Weighted clusters for the mixed-spin (1, 1/2) XXZ model on a modulated diamond lattice, J = (0.6, 1, 0.8, −0.8), Δ = 3

Spins 1 (A sites) and 1/2 (B sites) sit on an infinite diamond lattice with a periodic pattern of couplings. Its 3D cell has four sites (A1, A2, B1, B2), and B2(0,1,0) is B2 shifted by (0,1,0) cells. Each cell's eight bonds form four symmetry classes:
class 1, J₁ = 0.6: A1–A2 (making dimers)
class 2, J₂ = 1: A1–B1, A2–B2(0,1,0) (making dimers)
class 3, J₃ = 0.8: B1–B2(0,0,1) (making dimers)
class 4, J₄ = −0.8: A1–B1(1,0,0), A1–B1(0,1,0), A2–B2, A2–B2(−1,1,0) (making chains)
H = Σ J (SˣᵢSˣⱼ + SʸᵢSʸⱼ + Δ SᶻᵢSᶻⱼ) counts each bond once, with Δ = 3 and ħ = 1. Bound the ground-state energy per site, e.

Bounds are rounded outwards (lower ones down, upper ones up), and the levels in the term-by-term sum down. Gaps and percentages come from the printed numbers.

Let t₁, t₂, t₃, t₄ be the means of ⟨SˣSˣ + SʸSʸ⟩ over each class and z₁, z₂, z₃, z₄ those of ⟨SᶻSᶻ⟩ over each class. Then e = 0.15 t₁ + 0.5 t₂ + 0.2 t₃ − 0.8 t₄ + 0.45 z₁ + 1.5 z₂ + 0.6 z₃ − 2.4 z₄. One bond splits by its total Sᶻ, with levels −0.9 ± √1.53, −1.8, −0.6, 0.6, 1.8 in class 1; −0.75 ± √1.0625, 1.5 in class 2; −1, −0.2, 0.6 in class 3; 0.6 ± √0.68, −1.2 in class 4. Term by term, e ≥ −(1/4) × 2.137 − (1/2) × 1.7808 − (1/4) × 1 − 1.2 > −2.8747.

Any state bounds e from above. These repeat a unit along the given cell vectors, perhaps with commuting or disjoint gates on top, so that interval arithmetic can evaluate them on the infinite lattice.
optimized unit | repeated by | e ≤
eight unentangled spins | (1,1,0) (1,0,1) (1,−1,0) | −2.55 + 10⁻⁶
eight spins with 16 commuting gates exp(−iθSᶻSᶻ), one a bond, in local axes | (1,1,0) (1,0,1) (1,−1,0) | −2.5831
two 12-site clusters | (2,0,0) (1,−2,1) (0,1,1) | −2.5808
two 8-site clusters joined by four 3-site and two 2-site gates | (2,−2,0) (1,1,0) (1,0,1) | −2.5821

For Anderson's cluster bound, spread one cell's total couplings, 0.6 for t₁, 2 for t₂, 0.8 for t₃, −3.2 for t₄, 1.8 for z₁, 6 for z₂, 2.4 for z₃ and −9.6 for z₄, over the matching terms in a cluster, to make an operator W. Averaged over its symmetry copies, ⟨W⟩ = 4e in the ground state, so e ≥ λ/4 for its lowest eigenvalue λ. The weights can be tuned, and other terms added with weights that cancel over equivalent places, since neither changes that average. These are five of 38 clusters tried with tuned weights, each the best trade-off of bound and simplicity in its size range, except V, picked as a weaker contrast:
I, B1 with its four neighbours and one further site: B1, A1, B2(0,0,1), A2, A1(−1,0,0), A1(0,−1,0)
II, a class-4 bond with five of its six neighbours: A1, B1(1,0,0), A1(1,−1,0), A1(1,0,0), A2, B1, B2(1,0,1)
III, B1 with its four neighbours and four further sites: B1, A1, B2(0,0,1), A1(−1,0,0), A1(0,−1,0), A2(−1,0,0), A2(0,−1,0), B1(−1,0,0), B1(0,−1,0)
IV, a class-4 bond with its six neighbours and two further sites: A1, B1(1,0,0), A1(1,−1,0), A1(1,0,0), A2, B1, B1(0,1,0), B2(1,0,1), A2(1,0,0), B2(0,1,0)
V, a class-1 bond with its six neighbours and two further sites: A1, A2, B1, B2(0,1,0), B2(0,0,1), B1(0,1,−1), B2, B1(1,0,0), B1(0,1,0), B2(−1,1,0)

The table has certified lower bounds on e, with the number of free weights in brackets. The gap is from a row's best bound to the best trial state's energy, relative to that energy's magnitude, 2.5831.
cluster | sites | bonds by class | equal weights | tuned weights | added one- and two-site terms | added three-site terms | gap | seconds
I | 6 | 1+1+1+2 | −2.6043 | none free | −2.5861 (2) | none free | 0.12% | 0.6
II | 7 | 1+2+1+2 | −2.6023 | −2.5899 (4) | −2.5858 (12) | −2.5858 (28) | 0.10% | 0.8
III | 9 | 2+3+1+2 | −2.5956 | −2.5895 (2) | −2.5855 (7) | −2.5855 (14) | 0.093% | 2
IV | 10 | 2+3+1+4 | −2.6013 | −2.5856 (12) | −2.5852 (44) | not run | 0.081% | 11
V | 10 | 1+2+2+4 | −2.6061 | none free | none free | none free | 0.89% | 0.3
On IV, tuned weights close 86% of the gap from −2.6013 and added one- and two-site terms 2.2%. The 9 sites of III beat the 10 of V by 0.0206.

Number the sites of II from 1 to 7. Each row's terms share its weight evenly.
for | terms | equal weight | mean in a ground state of that W | tuned weight
t₁ | 1–5 | 0.6 | −0.218 | 0.6
t₂ | 1–6 | 1 | −0.176 | 0.9
t₂ | 2–4 | 1 | −0.085 | 1.1
t₃ | 2–7 | 0.8 | −0.033 | 0.8
t₄ | 1–2 | −1.6 | 0.004 | −2.9
t₄ | 2–3 | −1.6 | 0.002 | −0.3
z₁ | 1–5 | 1.8 | −0.973 | 1.8
z₂ | 1–6 | 3 | −0.486 | 5.2
z₂ | 2–4 | 3 | −0.497 | 0.8
z₃ | 2–7 | 2.4 | −0.248 | 2.4
z₄ | 1–2 | −4.8 | 0.481 | −9.6
z₄ | 2–3 | −4.8 | 0.495 | 0
Equal weights let t₂ be −0.176 on 1–6 but −0.085 on the equivalent 2–4. Tuning gives these two terms the weights 0.90 and 1.1, and both means become −0.103 in a mixture of the tuned W's lowest states. For total Sᶻ = 1/2, 3/2, 5/2, 7/2, 9/2, W's lowest levels are −10.3595, −10.3635, −10.3628, −6.5105, −4.6772, and no other sector goes below the least of them. With these rounded weights, interval Cholesky factorization proves W ≥ −10.3635, so e ≥ −2.5909. The table's −2.5899 comes from a separate certificate, with the weights tuned to seven decimals.

That optimum still tells apart operators that the lattice makes equivalent. Added terms equalize the set below, the best of up to four tried, using three of the eight further free weights.
added terms | mean beforehand | weight
(Sᶻ₁)² | 0.990 | −5.09
(Sᶻ₃)² | 0.990 | 0.407
(Sᶻ₄)² | 0.993 | 2.917
(Sᶻ₅)² | 0.995 | 1.766
The twelve earlier weights are now 0.6, 1.027, 0.973, 0.8, −3.2, 0, 1.8, 0.096, 5.904, 2.4, −8.777, −0.823. With this rounding, W ≥ −10.3445, so e ≥ −2.5862, a gain of 0.0047. The table's −2.5858 comes from a separate certificate, with all twelve free weights tuned to seven decimals.

The best lower bound is the table's entry for IV with added one- and two-site terms, whose certificate isn't printed. So −2.5852 ≤ e ≤ −2.5831, which is 0.0331 to 0.0352 below the unentangled state's −2.55. Quantum Monte Carlo on 1024 sites at temperature 1/20 gives an uncertified −2.5839 ± 0.0005.
uncertified mean | optimum of cluster IV | best trial state | difference × coefficient in e
t₁ | −0.1288 | −0.1232 | 0.0008
t₂ | −0.0920 | −0.0846 | 0.0037
t₃ | −0.0263 | −0.0253 | 0.0002
t₄ | 0.0016 | 0.0000 | 0.0013
z₁ | −0.9872 | −0.9890 | −0.0008
z₂ | −0.4950 | −0.4956 | −0.0009
z₃ | −0.2478 | −0.2464 | 0.0008
z₄ | 0.4908 | 0.4921 | −0.0031
The last column adds up to 0.0020, which differs from cluster IV's gap of 0.0021 owing to rounding.

Retuning cluster III, without added terms, at other values of Δ gives these bounds, beside some of its uncertified means:
Δ | e ≥ | z₁ | z₂ | z₃ | z₄
0 | −0.9453 | −0.15 | −0.07 | −0.02 | −0.07
1 | −1.0252 | −0.47 | −0.26 | −0.11 | 0.15
2 | −1.7622 | −0.97 | −0.49 | −0.24 | 0.47
4 | −3.4292 | −0.99 | −0.50 | −0.25 | 0.49
5 | −4.2732 | −1.00 | −0.50 | −0.25 | 0.50
7 | −5.9665 | −1.00 | −0.50 | −0.25 | 0.50
Used as a trial state at another Δ, the original ground state has energy e + (0.15 z₁ + 0.5 z₂ + 0.2 z₃ − 0.8 z₄)(Δ − 3), which can't be below that row's bound. Since e ≤ −2.5831, Δ = 5 gives 0.15 z₁ + 0.5 z₂ + 0.2 z₃ − 0.8 z₄ ≥ (−4.2732 + 2.5831)/2 ≥ −0.846 and Δ = 2 gives 0.15 z₁ + 0.5 z₂ + 0.2 z₃ − 0.8 z₄ ≤ (−1.7622 + 2.5831)/(−1) ≤ −0.820.